Is there a gap in a qubit chain with the moves 010 ↔ 100 and 101 ↔ 110?

Each site of an infinite chain has the states |0⟩, |1⟩, and H = Σhᵢ, where hᵢ acts on 3 consecutive sites as P₁ + P₂ + (1/2)P₃, with orthogonal projectors on
P₁: 2|010⟩ − |100⟩
P₂: |101⟩ − 2|110⟩
P₃: |011⟩
Bound Δ, the infimum of the positive spectrum over all finite defects and domain walls between zero-energy states.

All bounds are rounded outwards (lower ones down, upper ones up). The percentage width comes from the printed bounds, as does the percentage after “at least”, which is rounded down.

The moves conserve the count N(1). Up to period 3, the repeating patterns on which no term acts are 0 and 1.

Upper bounds. H maps a finite defect in such patterns only to other shapes and positions of it, and any positive level among these is at least Δ (z is the Bloch phase per step, tried at ±1). A search of hundreds of defects for low levels gave these examples:
- …111 0 111… only hops, in steps of 1. On it 10H = 15 − 4z − 4z⁻¹. At z = 1 this is 7/10.
- …000 111… cannot move. On it H = 1/2.
- …000 1 000… only hops, in steps of 1. On it 5H = 5 − 2z − 2z⁻¹. At z = 1 this is 1/5.

On 4 sites, h₁+h₂ splits the strings on which it acts into connected classes:
0010 0100 1000: [[4,−2,0], [−2,5,−2], [0,−2,1]]/5, eigenvalues 0, 3/5, 7/5
0011 (and 1 more with this spectrum): 1/2
0101 0110 1001: [[10,−4,−4], [−4,13,0], [−4,0,2]]/10, characteristic polynomial 50x³ − 125x² + 72x − 1, eigenvalues 0.0142, 0.869, 1.62
1010 1100: [[5,−4], [−4,5]]/5, eigenvalues 1/5, 9/5
1011 1101 1110: [[7,−4,0], [−4,10,−4], [0,−4,8]]/10, characteristic polynomial 50x³ − 125x² + 87x − 16, eigenvalues 0.292, 0.752, 1.46

On 5 sites, h₁+h₂+h₃ has these lowest classes:
00010 00100 01000 10000: [[4,−2,0,0], [−2,5,−2,0], [0,−2,5,−2], [0,0,−2,1]]/5, characteristic polynomial x(x − 1)(25x² − 50x + 17), eigenvalues 0, (5 − 2√2)/5, 1, (5 + 2√2)/5
00011 (and 2 more with this spectrum): 1/2
00101 00110 01001 10001: [[10,−4,−4,0], [−4,13,0,0], [−4,0,10,−4], [0,0,−4,2]]/10, characteristic polynomial 250x⁴ − 875x³ + 945x² − 305x + 1, eigenvalues 0.00331, 0.584, 1.22, 1.69
01010 01100 10010 10100 11000: [[18,−8,−4,0,0], [−8,15,0,0,0], [−4,0,10,−4,0], [0,0,−4,12,−8], [0,0,0,−8,10]]/10, characteristic polynomial 1250x⁵ − 8125x⁴ + 18825x³ − 18725x² + 7573x − 862, eigenvalues 0.182, 0.669, 1.12, 1.99, …
10101 10110 11001 11010 11100: [[12,−4,−8,0,0], [−4,15,0,−4,0], [−8,0,10,0,0], [0,−4,0,18,−8], [0,0,0,−8,10]]/10, characteristic polynomial 1250x⁵ − 8125x⁴ + 18825x³ − 18525x² + 7193x − 874, eigenvalues 0.224, 0.471, 1.34, 2.01, …
10111 11011 11101 11110: [[7,−4,0,0], [−4,15,−4,0], [0,−4,10,−4], [0,0,−4,8]]/10, characteristic polynomial 100x⁴ − 400x³ + 533x² − 277x + 48, eigenvalues 0.373, 0.585, 1.18, 1.86

A short certificate, checked exactly, is M = 0.3{h₁,h₂} + 0.6{h₂,h₃} + 0.1{h₃,h₄} + 0.5{h₁,h₃} + 0.5{h₂,h₄} + {h₁,h₄} + ΣᵢΣ_P aᵢ(P) g(P) Pᵢ ≥ 0, where h = Σg(P) P:
projector | g | a₁, a₂, a₃, a₄ | g − Σa
P₁ | 1 | 0.11, 0.37, 0.3, 0.03 | 0.19
P₂ | 1 | 0.25, 0.15, 0.3, 0.11 | 0.19
P₃ | 1/2 | 0.2, 0.02, 0.05, 0.04 | 0.19
The anticommutators have total weight 1 at each distance up to 3, as in H², and farther terms commute and have products ≥ 0. So the translates of M add up to at most H² − 0.19H, and Δ ≥ 0.19.

Lower bounds. Let εₘ be the least nonzero level of m consecutive terms with open ends. Terms more than 2 apart commute, so their products are ≥ 0, and ‖h‖ ≤ 1. Squaring the block and adding its translates, as Knabe did, then gives Δ ≥ (mεₘ − 2²)/(m − 2), which no length below makes positive. More flexibly, a semidefinite program makes Σᵢⱼhᵢhⱼ/(m − |i − j|) − γΣhᵢ/m + Y⊗1 − 1⊗Y ≥ 0 on the block, where Y acts on the excited states of m − 1 terms, within each class of strings that they connect. Over all translates Y cancels and only distant products are missing, so H² ≥ γH and Δ ≥ γ.
m | largest matrix | εₘ ≥ | in the class of | unknowns in Y | γ | seconds
3 | 5 | 0.00331 | 00101 | 20 | 0.199999 | 0.05
4 | 9 | 0.000808 | 000101 | – | not run | 0.01
5 | 14 | 0.000200 | 0000101 | – | not run | 0.02
6 | 28 | 0.00004 | 00000101 | – | not run | 0.03
7 | 48 | 0.00001 | 000000101 | – | not run | 0.05
8 | 90 | 0.000003 | 0000000101 | – | not run | 0.09
9 | 165 | 0.0000007 | 00000000101 | – | not run | 0.2

What mattered at m = 3. Each version of that inequality is limited by a worst block state (uncertified), whose products at distance 0, 1, … add up to about the best γ, in units of its energy. With Y = 0 it has 2, 59, 39% of its energy on successive terms, whereas Y forces equal shares.
version | % of its energy in the leading parts of h | products by distance | γ
Y = 0 | P₃: 47, P₂: 39, P₁: 14 | 0.765, −1.131, ≈0 | none
full | P₁: 100 | 1.000, −0.800, ≈0 | 0.199999

So 0.199999 ≤ Δ ≤ 1/5, a width of under 0.001% of the upper bound. The level ε₉ ≤ 0.0000008, with ≈0, ≈0, ≈0, ≈0, <1, 1, 2, 63, 34% of its energy on successive terms, lies at least 99% below Δ: the ends put it inside the bulk gap.